Two-electron density-matrix bounds for 1H-1,2,3-triazole (C₂H₃N₃) with C1–H1 at 2.1 Å, (10e, 9o)

The model geometry is planar Cs, with these bond lengths in Å: C1–C2 1.37; C1–N3 1.35; C2–N1 1.35; N1–N2 1.33; N2–N3 1.27; C1–H1 1.07; C2–H2 1.07; N1–H3 1.01. Angles: N1–C2–C1 104°, N3–C1–C2 108°, H2–C2–C1 133°, H1–C1–C2 130°, H3–N1–C2 129°. From there C1–H1 is set to 2.1 Å, the pieces moving rigidly. H is the Coulomb Hamiltonian of 10 electrons in the 9 natural orbitals of a ¹A′ CASSCF/6-31G solution, with 13 inner orbitals (13 a′) kept full. This finite model is defined by its integrals in double precision, and its lower bounds say nothing about the continuum.

Orbitals (Cs labels; main atomic weights):
1 (a″): π(C2–N1, N1–N2); N1 2p 71%, C2 2p 15%
2 (a′): σ(C1–N3); N3 2p 52%, C1 2p 29%
3 (a″): π(C1–N3); N3 2p 45%, C1 2p 39%
4 (a″): π(C1–C2, N2–N3); N2 2p 41%, C2 2p 34%
5 (a′): σ(C1–H1); H1 1s 48%, C1 2p 37%
6 (a′): σ*(C1–H1); H1 1s 52%, C1 2p 31%
7 (a″): π*(C–N, N–N); N2 2p 37%, C2 2p 22%, N1 2p 20%
8 (a″): π*(C1–C2, C1–N3); C1 2p 46%, N3 2p 24%
9 (a′): σ*(C1–N3); C1 2p 37%, N3 2p 31%, C1 2s 15%

The determinant Φ with occupations |222220000⟩ lies at −240.4335 hartree. E is H's lowest singlet eigenvalue, in millihartree (mEh) from there, and −E will be called the correlation energy. How closely does each positivity condition bound E, and what does it forbid?

Energy bounds are rounded outwards (lower ones down, upper ones up). The gaps and percentages that follow come from the printed numbers, and are rounded down where marked ≥.

⟨H⟩ is linear in the one- and two-electron density matrices (the moments), so its minimum under conditions that every state obeys is a lower bound, here certified in interval arithmetic. The minimizing moments are called the optimum. With annihilators a, occupations n = a†a and their total N, ⟨B†B⟩ ≥ 0 for any linear combination B of monomials aa (D), a†a† (Q) or a†a (G). For aaa (T1) or a†aa (T2), the three-electron terms cancel in ⟨B†B + BB†⟩ ≥ 0. The moments are spin-invariant, and obey the sum rules ⟨X(N − 10)⟩ = ⟨XS_z⟩ = 0 for X = 1 or a†a. So the 10 electrons form 15 singlet and 30 triplet pairs, and the 8 holes 10 and 18. The 906 distinct moments fill blocks of these sizes.
operators | A′ | A″
D, Q, spin 0 | 25 | 20
D, Q, spin 1 | 16 | 20
G, spin 0 | 41 | 40
G, spin 1 | 41 | 40
T1, spin 1/2 | 120 | 120
T1, spin 3/2 | 44 | 40
T2, spin 1/2 | 364 | 365
T2, spin 3/2 | 164 | 160

H couples Φ by V = 182 mEh to a function with occupations |222202000⟩ that lies Δ = 391 above it, so those two alone reach about Δ/2 − √(V² + Δ²/4) = −72. Full CI (2,676 ¹A′ functions) gives a state Ψ with the leading weights |222220000⟩ 0.786, |222202000⟩ 0.115, |222020200⟩ 0.022, |221120110⟩ 0.015, |220220020⟩ 0.0078, |211220011⟩ 0.0062 and occupations 1.986, 1.977, 1.935, 1.909, 1.735, 0.265, 0.097, 0.073, 0.023. Ψ proves E ≤ −175.196 and is numerically exact, so a lower bound's gap to that is its own slack. Among cheaper upper bounds, CISD (121 functions) gives −154, CISDT (541 functions) gives −155.4 and CISDTQ (1,395 functions) gives −174.25.

In the ladder, Pauli caps each spin orbital at one electron. An eigenvalue is the least value of a condition's mean square over B with coefficients of norm 1, and the last column has those below −10⁻⁵ of the next two conditions, at each optimum.
conditions | E ≥ | gap | gap over −E | seconds | eigenvalues
D | −6123 | 5947.804 | 3395% | 0.2 | Q −4.0, G −20
D+Pauli | −4245 | 4069.804 | 2323% | 0.3 | Q −1.0, G −7.6
DQ | −995 | 819.804 | 468% | 0.3 | G −2.2, T1 −0.48
DG | −215.1 | 39.904 | 23% | 0.4 | Q −0.066, T1 −0.065
DQG | −198.2 | 23.004 | 13% | 0.4 | T1 −0.019, T2 −0.026
DQG+T1 | −183.82 | 8.624 | 4.9% | 1.1 | T2 −0.0080
DQG+T2 | −176.257 | 1.061 | 0.61% | 10 | T1 −0.00039
DQG+T1+T2 | −176.198 | 1.002 | 0.57% | 11 | –

D alone lets orbital 2 [σ(C1–N3)] hold 4.81 electrons, and Pauli closes 32% of the D gap.

The D+Pauli optimum violates Q, for example on orbital 1 [π(C2–N1, N1–N2)]. For B = a†₁↑a†₁↓, B†B = (1−n₁↑)(1−n₁↓) = 1 − n₁↑ − n₁↓ + n₁↑n₁↓ has the mean 0.004 in Ψ, but −0.997 in that optimum. In all, Q closes 80% of the D+Pauli gap. Imposing this inequality alone gives E ≥ −3973, or 8.4% of the gain from Q.

The DQ optimum violates G, for example on orbitals 2 [σ(C1–N3)], 5 [σ(C1–H1)] and 6 [σ*(C1–H1)]. Take B₁ = a†₂↑a₆↓ and B₂ = a†₂↑a₅↓.
rounded mean of | Ψ | DQ
B₁†B₁ = (1−n₂↑)n₆↓ = n₆↓ − n₂↑n₆↓ | 0.002 | −0.079
B₂†B₂ = (1−n₂↑)n₅↓ = n₅↓ − n₂↑n₅↓ | 0.009 | −0.142
B₁†B₂ = (1 − n₂↑)a†₆↓a₅↓ | 0.000 | 0.407
The last column's −0.142 for B₂ is already impossible, and the cross term makes it worse. For B = B₁ − B₂, ⟨B†B⟩ = −0.079 − 0.142 − 2×0.407 = −1.035, against 0.011 in Ψ. In all, G closes 97% of the DQ gap. Imposing this 2×2 block alone gives E ≥ −982, or 1.6% of the gain from G. All of G on these 3 orbitals gives E ≥ −971, or 3.0% of that gain.

The DG optimum violates Q, for example on orbitals 2 [σ(C1–N3)], 5 [σ(C1–H1)] and 6 [σ*(C1–H1)]. Take B₁ = a†₆↑a†₆↓, B₂ = a†₅↑a†₅↓ and B₃ = a†₂↑a†₂↓.
rounded mean of | Ψ | DG
B₁†B₁ = (1−n₆↑)(1−n₆↓) = 1 − n₆↑ − n₆↓ + n₆↑n₆↓ | 0.862 | 0.846
B₂†B₂ = (1−n₅↑)(1−n₅↓) = 1 − n₅↑ − n₅↓ + n₅↑n₅↓ | 0.127 | 0.124
B₃†B₃ = (1−n₂↑)(1−n₂↓) = 1 − n₂↑ − n₂↓ + n₂↑n₂↓ | 0.006 | 0.009
B₁†B₂ = a₆↓a₆↑a†₅↑a†₅↓ = a†₅↑a†₅↓a₆↓a₆↑ | −0.330 | −0.336
B₁†B₃ = a₆↓a₆↑a†₂↑a†₂↓ = a†₂↑a†₂↓a₆↓a₆↑ | −0.005 | −0.063
B₂†B₃ = a₅↓a₅↑a†₂↑a†₂↓ = a†₂↑a†₂↓a₅↓a₅↑ | 0.002 | −0.004
For B = B₁ + 2B₂ + 2B₃, the last column gives ⟨B†B⟩ = 0.846 + 4×0.124 + 4×0.009 − 4×0.336 − 4×0.063 − 8×0.004 = −0.250, against 0.070 in Ψ. In all, Q closes 42% of the DG gap. Imposing this 3×3 block alone gives E ≥ −214.6, or 3.0% of the gain from Q. All of Q on these 3 orbitals gives E ≥ −214.0, or 6.5% of that gain.

The DQG optimum violates T1, for example on orbitals 5 [σ(C1–H1)] and 6 [σ*(C1–H1)]. For B = a₆↓a₆↑a₅↑ (braces are anticommutators), {B†, B} = n₅↑n₆↑n₆↓ + (1−n₅↑)(1−n₆↑)(1−n₆↓) = 1 − n₅↑ − n₆↑ − n₆↓ + n₅↑n₆↑ + n₅↑n₆↓ + n₆↑n₆↓ has the mean 0.001 in Ψ, but −0.007 in that optimum. In all, T1 closes 63% of the DQG gap. Imposing this inequality alone gives E ≥ −197.7, or 3.5% of the gain from T1. All of T1 on these 2 orbitals gives E ≥ −197.5, or 4.9% of that gain.

The DQG optimum violates T2, for example on orbitals 3 [π(C1–N3)], 4 [π(C1–C2, N2–N3)], 6 [σ*(C1–H1)], 7 [π*(C–N, N–N)] and 8 [π*(C1–C2, C1–N3)]. Take B₁ = a†₆↓a₈↑a₃↑ and B₂ = a†₆↓a₇↑a₄↑.
rounded mean of | Ψ | DQG
{B₁†, B₁} = n₃↑(1−n₆↓)n₈↑ + (1−n₃↑)n₆↓(1−n₈↑) = n₆↓ − n₃↑n₆↓ + n₃↑n₈↑ − n₆↓n₈↑ | 0.014 | 0.012
{B₂†, B₂} = n₄↑(1−n₆↓)n₇↑ + (1−n₄↑)n₆↓(1−n₇↑) | 0.016 | 0.003
{B₁†, B₂} = [(1−n₆↓) + n₆↓]a†₃↑a†₈↑a₇↑a₄↑ = a†₃↑a†₈↑a₇↑a₄↑ | −0.007 | −0.012
In the last column the cross term's size exceeds the Cauchy–Schwarz limit √(0.012×0.003) = 0.006. For B = B₁ + B₂, ⟨B†B + BB†⟩ = 0.012 + 0.003 − 2×0.012 = −0.009, against 0.016 in Ψ. In all, T2 closes 95% of the DQG gap. Imposing this 2×2 block alone gives E ≥ −198.0, or 0.9% of the gain from T2. All of T2 on these 5 orbitals gives E ≥ −195.9, or 10% of that gain.

The DQG+T1 optimum violates T2, for example on orbitals 3 [π(C1–N3)], 4 [π(C1–C2, N2–N3)] and 5 [σ(C1–H1)]. Take B₁ = a†₅↓a₅↑a₄↑ and B₂ = a†₅↓a₅↑a₃↑.
rounded mean of | Ψ | DQG+T1
{B₁†, B₁} = n₄↑n₅↑(1−n₅↓) + (1−n₄↑)(1−n₅↑)n₅↓ = n₅↓ + n₄↑n₅↑ − n₄↑n₅↓ − n₅↑n₅↓ | 0.0038 | 0.0031
{B₂†, B₂} = n₃↑n₅↑(1−n₅↓) + (1−n₃↑)(1−n₅↑)n₅↓ | 0.0026 | 0.0019
{B₁†, B₂} = [n₅↑(1−n₅↓) − (1−n₅↑)n₅↓]a†₄↑a₃↑ = (n₅↑ − n₅↓)a†₄↑a₃↑ | 0.0021 | 0.0034
In the last column the cross term's size exceeds the Cauchy–Schwarz limit √(0.0031×0.0019) = 0.0024. For B = B₁ − B₂, ⟨B†B + BB†⟩ = 0.0031 + 0.0019 − 2×0.0034 = −0.0018, against 0.0022 in Ψ. In all, T2 closes 88% of the DQG+T1 gap. Imposing this 2×2 block alone gains next to nothing. All of T2 on these 3 orbitals gains next to nothing.

The optima's moments, here and above, are uncertified. In this selection, n with no arrow counts both spins, and S is an orbital's spin.
rounded mean of | Ψ | DQG+T1+T2 | DQG+T1 | DQG | DQ
n₁ | 1.986 | 1.986 | 1.982 | 1.976 | 1.612
n₂ | 1.977 | 1.976 | 1.973 | 1.970 | 1.316
n₃ | 1.935 | 1.933 | 1.927 | 1.919 | 1.307
n₄ | 1.909 | 1.907 | 1.901 | 1.885 | 1.140
n₅ | 1.735 | 1.735 | 1.734 | 1.734 | 1.195
n₆ | 0.265 | 0.266 | 0.275 | 0.295 | 1.000
n₇ | 0.097 | 0.099 | 0.107 | 0.106 | 1.026
n₈ | 0.073 | 0.075 | 0.076 | 0.086 | 0.721
n₉ | 0.023 | 0.023 | 0.025 | 0.029 | 0.684
a†₆↑a†₆↓a₅↓a₅↑ | −0.330 | −0.330 | −0.329 | −0.326 | −0.011
a†₇↑a†₇↓a₄↓a₄↑ | −0.157 | −0.157 | −0.162 | −0.170 | 0.090
a†₈↑a†₈↓a₃↓a₃↑ | −0.097 | −0.097 | −0.097 | −0.098 | −0.114
S₃·S₇ | −0.012 | −0.012 | −0.014 | −0.013 | −0.004
S₄·S₈ | −0.010 | −0.010 | −0.010 | −0.007 | 0.186

So −176.198 ≤ E ≤ −175.196. CISD provably holds at least 154/198.2 ≥ 77.6% of the correlation energy by DQG, and 154/176.198 ≥ 87.4% by DQG+T1+T2.